Replacing the long-range repulsion in a 12-dot piece of the triangular lattice by a short-range lower bound

The dots, with one orbital each, lie on a triangular grid:

   1   2           3
 4   5   6   7   8   9
  10      11  12

The 19 nearest-neighbour bonds are 1–2, 4–5–6–7–8–9, 11–12, 1–4, 1–5, 2–5, 2–6, 3–8, 3–9, 4–10, 5–10, 6–11, 7–11, 7–12 and 8–12. The Hamiltonian is H = −t Σ hᵢⱼ + U Σ nᵢ↑nᵢ↓ + Σ Vᵢⱼnᵢnⱼ, where hᵢⱼ = Σσ (c†ᵢσ cⱼσ + h.c.) hops along a bond. Here t = 1 and U = 8, so energies are in units of t. The last sum has each pair of dots once. At r spacings apart, Vᵢⱼ is 4/r rounded to 0.01.

E₀ is the lowest energy of this finite extended Hubbard model with three electrons. How much of the repulsion can a short-range model keep, while staying below it as an operator?

Bounds are rounded outwards (lower ones down, upper ones up), and the uniform repulsion W is rounded down. Errors come from the printed numbers.

Up to one-body terms the repulsion is ½Σᵢⱼ Vᵢⱼnᵢnⱼ, with Vᵢᵢ = U. Some of its rows are:
dot 1: 8.00, 4.00, 1.00, 4.00, 4.00, 2.31, 1.51, 1.11, 0.87, 2.31, 1.51, 1.15
dot 2: 4.00, 8.00, 1.33, 2.31, 4.00, 4.00, 2.31, 1.51, 1.11, 2.00, 2.00, 1.51
dot 3: 1.00, 1.33, 8.00, 0.87, 1.11, 1.51, 2.31, 4.00, 4.00, 0.92, 1.51, 2.00
dot 4: 4.00, 2.31, 0.87, 8.00, 4.00, 2.00, 1.33, 1.00, 0.80, 4.00, 1.51, 1.11
dot 5: 4.00, 4.00, 1.11, 4.00, 8.00, 4.00, 2.00, 1.33, 1.00, 4.00, 2.31, 1.51
dot 6: 2.31, 4.00, 1.51, 2.00, 4.00, 8.00, 4.00, 2.00, 1.33, 2.31, 4.00, 2.31

Put xᵢ = nᵢ − ρᵢ, with ρ = (0.24, 0.15, 0.32, 0.3, 0.29, 0.21, 0.24, 0.29, 0.36, 0.16, 0.24, 0.2) rounded from the density of H's numerical ground state, so that Σxᵢ = 0; all eigenvalues below are on such neutral vectors. If V − W is positive semidefinite on them, dropping ½x·(V − W)x can only lower the energy. This is Onsager's argument, and it leaves the repulsion W and a one-body potential. The simpler model's ground state, tried in the full H, also gives an upper bound. A uniform on-site W can be as large as V's least eigenvalue, 2.512, whose charge pattern is (0.31, −0.27, 0.01, −0.09, −0.41, 0.63, −0.33, 0.09, −0.07, 0.17, −0.26, 0.21). With W = 2.51, the dropped term's mean in H's numerical ground state is spread over V's eigenvectors as follows.

eigenvalue v | ⟨x²⟩ along it | ½(v − 2.51)⟨x²⟩
2.512 | 0.2286 | 0.0002
2.748 | 0.2679 | 0.032
3.083 | 0.2487 | 0.071
3.348 | 0.2249 | 0.094
3.831 | 0.2870 | 0.190
4.210 | 0.2531 | 0.215
4.434 | 0.2578 | 0.248
5.681 | 0.2008 | 0.318
7.325 | 0.1584 | 0.381
9.911 | 0.0868 | 0.321
15.770 | 0.0493 | 0.327

A small semidefinite program then chooses, for each of three ranges, a W that is positive semidefinite on neutral vectors and makes that mean nearly least, and V − W ⪰ 0 is checked exactly after rounding. The longest-ranged W is not shown. The table has each entry where some W isn't 0.

dot or pair | V | W on-site | W up to one bond
1 | 8.00 | 2.29 | 5.20
2 | 8.00 | 2.96 | 5.03
3 | 8.00 | 3.81 | 6.36
4 | 8.00 | 3.30 | 5.70
5 | 8.00 | 2.97 | 4.95
6 | 8.00 | 1.59 | 4.97
7 | 8.00 | 2.81 | 4.04
8 | 8.00 | 2.38 | 5.26
9 | 8.00 | 3.82 | 6.29
10 | 8.00 | 2.94 | 5.39
11 | 8.00 | 2.88 | 4.58
12 | 8.00 | 2.69 | 4.42
1–2 | 4.00 | 0 | 1.48
1–4 | 4.00 | 0 | 1.60
1–5 | 4.00 | 0 | 1.30
2–5 | 4.00 | 0 | 1.28
2–6 | 4.00 | 0 | 1.55
3–8 | 4.00 | 0 | 2.03
3–9 | 4.00 | 0 | 2.54
4–5 | 4.00 | 0 | 1.48
4–10 | 4.00 | 0 | 1.84
5–6 | 4.00 | 0 | 1.31
5–10 | 4.00 | 0 | 1.36
6–7 | 4.00 | 0 | 1.14
6–11 | 4.00 | 0 | 1.12
7–8 | 4.00 | 0 | 1.09
7–11 | 4.00 | 0 | 0.84
7–12 | 4.00 | 0 | 0.89
8–9 | 4.00 | 0 | 1.90
8–12 | 4.00 | 0 | 0.97
11–12 | 4.00 | 0 | 1.14

Each interacting model's energy is certified by Cholesky factorization in every spin sector, in about 0.1 s. The best determinant found gives −3.077, which is 0.181 above the last row's upper bound. Errors are measured from that bound, as shares of this correlation energy.

W | largest eigenvalue of V − W | dropped term's mean in H's state | Σ⟨nᵢ↑nᵢ↓⟩ in the simpler model | E₀ ≥ | E₀ ≤ | lower bound's error
none (Hartree) | 15.77 | 5.039 | 0.19 | −9.353 | −1.804 | 3367%
uniform on-site | 13.26 | 2.197 | 0.11 | −6.066 | −2.431 | 1551%
on-site | 12.80 | 1.746 | 0.10 | −5.626 | −2.393 | 1308%
up to one bond | 6.32 | 0.502 | 0.04 | −3.812 | −3.193 | 306%
up to two bonds | 0.87 | 0.135 | 0.03 | −3.396 | −3.256 | 76%
all of V | 0.00 | 0.000 | 0.03 | −3.259 | −3.258 | –

A lower bound loses the dropped mean plus whatever the simpler model gains by relaxing: in the row “on-site”, 1.746 + 0.622 = 2.368. Cutting V off in the fluctuations x, while keeping the one-body potential, isn't safe. Taking U alone or U and the bonds' Vᵢⱼ as W leaves least eigenvalues of −5.49 and −6.28 in V − W, and gives energies of about 0.495 and −2.969, both above E₀.